The order of levels in a quadratic-plus-sextic potential in three dimensions

A particle in three dimensions has H = −∇² + V with V = r⁶ + 4r² (ħ²/2m = 1). Let E(n, ℓ) be the level with n radial nodes and angular momentum ℓ ≥ 0. Place E(1, 1) among the nodeless levels E(0, ℓ).

Bounds are rounded outwards (lower ones down, upper ones up). Percentages come from the rounded numbers as printed.

Sector ℓ = 1. Writing ψ = rYf(r), with Y a spherical harmonic, makes f a radial function in 5 dimensions, with ∇²f = f″ + 4f′/r and weight r⁴. Let ξ = P exp(−∫W dr) have one node. States that vanish at ξ's node form a subspace of codimension one, on which Barta's argument works on each side, so E(1, 1) ≥ inf U with U = Hξ/ξ = V + div W − W² + (2WP′ − ∇²P)/P and div W = W′ + 4W/r. W is chosen to cancel the pole, and primes mean d/dr. Take P = r² − 3/4 and W = 10r/3. Then
  2WP′ − ∇²P = 40r²/3 − 10 = (40/3)(r² − 3/4)
  V + div W − W² = r⁶ − 64r²/9 + 50/3
  U = r⁶ − 64r²/9 + 30
  U − 181/8 = r⁶ − 64r²/9 + 59/8 = (r² − 5/3)²(r² + 8/9) + (22/9)(r² − 17/12)² ≥ 0
so E(1, 1) ≥ 181/8 > 22.62.

Take φ = √r·e^(−2r²) and the orthogonal χ = (r² − 3/4)φ. Matrix elements are taken as (g, Hh) = ∫(g′h′ + Vgh). Averaging over the normalized φ², ⟨rⁿ⁺²⟩/⟨rⁿ⟩ = (n + 6)/8, so ⟨1/r²⟩ = 2, ⟨r²⟩ = 3/4, ⟨r⁴⟩ = 3/4, ⟨r⁶⟩ = 15/16, ⟨r⁸⟩ = 45/32 and ⟨r¹⁰⟩ = 315/128. Then
  (φ, Hφ) = ⟨r⁶ + 20r² − 4 + 1/(4r²)⟩ = 15/16 + 15 − 4 + 1/2 = 199/16
  (φ, Hχ) = ⟨r⁸ − 3r⁶/4 + 20r⁴ − 27r² + 17/4 − 3/(16r²)⟩ = 45/32 − 45/64 + 15 − 81/4 + 17/4 − 3/8 = −43/64
  (χ, Hχ) = ⟨r¹⁰ − 3r⁸/2 + 329r⁶/16 − 50r⁴ + 71r²/2 − 33/8 + 9/(64r²)⟩ = 315/128 − 135/64 + 4935/256 − 75/2 + 213/8 − 33/8 + 9/32 = 1257/256
  ‖χ‖² = ⟨r⁴ − 3r²/2 + 9/16⟩ = 3/4 − 9/8 + 9/16 = 3/16
The Ritz values solve (E − 199/16)(E − 419/16) = 1849/768, so E(0, 1) ≤ 309/16 − √((55/8)² + 1849/768) < 12.27 and E(1, 1) ≤ 309/16 + √((55/8)² + 1849/768) < 26.37.

Sector ℓ = 2, where ψ = r²f(r) times a harmonic and the weight is r⁶. The state f = e^(−ar²/2) has ⟨rⁿ⁺²⟩/⟨rⁿ⟩ = (n + 7)/(2a), and kinetic energy 7a/2. So ⟨H⟩ = 7a/2 + 693/(8a³) + 14/a, which has a minimum near a = 3.29, and a = 3 gives E(0, 2) ≤ 21/2 + 77/24 + 14/3 = 147/8 < 18.38.

Sector ℓ = 4, where ψ = r⁴f(r) times a harmonic and the weight is r¹⁰. Here H ≥ inf U with U = V + div W − W² and div W = W′ + 10W/r. For W = 3r,
  div W = 33 and W² = 9r²
  U = r⁶ − 5r² + 33
  U − 143/5 = r⁶ − 5r² + 22/5 = r²(r² − 3/2)² + 3(r² − 29/24)² + 19/960 ≥ 0
so E(0, 4) ≥ 143/5 = 28.6.

So E(0, 2) < E(1, 1) < E(0, 4), with 22.62 ≤ E(1, 1) ≤ 26.37, a width of 27% of its numerical height above E(0, 1). These bounds don't place E(0, 3). Numerically (uncertified), E(1, 1) ≈ 26.086, E(0, 1) ≈ 12.175, E(0, 2) ≈ 18.030, E(0, 3) ≈ 24.413 and E(0, 4) ≈ 31.293.